Two qubits with XX coupling, and one mode with bond coupling

With Pauli matrices X, Y, Z and an untruncated oscillator a, in units of a's quantum,
H = 0.5(Z₁ + Z₂) + X₁X₂ + a†a + 0.5X₁X₂(a + a†).
Bound the ground energy E from below, by sums of squares and by constraints on the ground state's moments.

Bounds are rounded outwards (lower ones down, upper ones up). Gaps and percentages come from the printed numbers, unless stated otherwise.

H is real and commutes with Z₁Z₂ and the relabelling (2 → 1, 1 → 2). A Ritz state with up to 8 quanta gives E ≤ −1.58204139, which is S ≈ 0.168 below the uncoupled level at −1.414. Dropping the square A†A with A = 0.5X₁X₂ + a leaves −0.25 + 0.5(Z₁ + Z₂) + X₁X₂, so E ≥ −1.6643, a gap of 0.49 S.

Any other squares A†A may be dropped too, if what remains acts on the qubits alone. Letting A combine a, a† and qubit operators of the same symmetry gives −1.5846, closing 97% of that gap. Further terms in A, the best pair first, with the runners-up in brackets:
X₁X₂a and X₁X₂a†: −1.58240, 99.6% closed (in their place, the pair with Y₁Y₂a would reach about −1.58240 and that with (Z₁a + Z₂a) −1.58454).

Pruned and rounded, such a certificate is H = R + Σ Qᵢⱼvᵢ†vⱼ, with Q positive semidefinite and given by its lower triangle:
v = (Z₁ + Z₂, X₁X₂, i(X₁Y₂ + Y₁X₂), a, a†),
Q = [0.098; −0.151, 0.485; 0.125, −0.25, 0.173; 0.042, 0.425, −0.056, 0.981; −0.042, 0.075, −0.056, 0, 0.019].
Expanding reproduces H's terms with oscillators, here up to adjoints and relabelling:
X₁X₂a: 0.425 + 0.075 = 0.5
a†a: 0.981 + 0.019 = 1
Z₁a: 0.042 − 0.042 = 0
iX₁Y₂a: 0.056 − 0.056 = 0
What remains is R = −1.046 + 0.5(X₁X₂ + Y₁Y₂) − 0.542Z₁Z₂, whose lowest eigenvalue gives E ≥ −1.588. This short version closes 93% of the first gap.

Allowing every A that is linear in the oscillator is the same as minimizing ⟨H⟩ over moments of degree 2 with all ⟨A†A⟩ ≥ 0, and gives −1.582057. An eigenstate also has ⟨[H, O]⟩ = 0, which that optimum violates. Of the most violated cases, these four gain most, with shares from unrounded bounds:
[H, X₁X₂a²] = −a − 2X₁X₂a² + i(X₁Y₂a² + Y₁X₂a²) has the mean −0.0018. Imposed alone, it closes 2.7% of what is left.
[H, Y₁Y₂a²] = Z₁Z₂a − i(X₁Y₂a² + Y₁X₂a²) − 2Y₁Y₂a² has the mean 0.0018. Imposed alone, it closes 2.7% of what is left.
[H, Z₁a] = −0.5iY₁X₂ − Z₁a − 2iY₁X₂a − i(Y₁X₂a² + Y₁X₂a†a) has the mean 7.2e-4. Imposed alone, it closes 1.1% of what is left.
[H, iX₁Y₂a] = −0.5Z₂ − 2Z₂a + X₁X₂a − Y₁Y₂a − iX₁Y₂a − Z₂a² − Z₂a†a has the mean 7.5e-4. Imposed alone, it closes under 1% of what is left.
A ground state has ⟨O†[H, O]⟩ ≥ 0 as well, since O cannot lower its energy. One case limits the fourth moment:
O = a²: ⟨X₁X₂a†²a + 2a†²a²⟩ ≤ 0.

In the table O runs over the products whose commutator fits the degree, and ⟨Oᵢ†[H, Oⱼ]⟩ is a positive matrix.
constraints | moments | lower bound | gap/S | time
degree 2: squares | 21 | −1.582057 | 9.3e-5 | 9 ms
and [H, O] | 21 | −1.5820486 | 4.3e-5 | 10 ms
and O†[H, O] | 21 | −1.5820486 | 4.3e-5 | 20 ms
degree 4: squares alone | 50 | −1.582057 | 9.3e-5 | 20 ms
and O†[H, O] for O = a² | 50 | −1.58204199 | 3.6e-6 | 20 ms
and [H, O] | 50 | −1.58204173 | 2.0e-6 | 20 ms
and O†[H, O] | 50 | −1.58204140* | 6.0e-8 | 60 ms
*Proved, but the solver was too inaccurate to tell whether these constraints give more.
Squares of degree 4 alone gain nothing, as their quartic terms cannot cancel. The solver's residuals are bounded with the ground state's ‖aᵏψ‖ ≤ 0.5ᵏ, which follows from taking those powers for O. Maximizing ⟨H⟩ under the last row's constraints gives E ≤ −1.5820413 with no trial state.

With ⟨H⟩ held below the Ritz bound, the sixth row encloses these moments of the equal mixture of ground states:
moment | first row's optimum (uncertified) | proved
⟨Z₁⟩ | −0.604 | [−0.6040, −0.6039]
⟨X₁X₂⟩ | −0.782 | [−0.7824, −0.7823]
⟨X₁X₂a⟩ | −0.356 | [−0.3555, −0.3554]
⟨a²⟩ | 0.178 | [0.1777, 0.1778]
⟨a†a⟩ | 0.160 | [0.1597, 0.1598]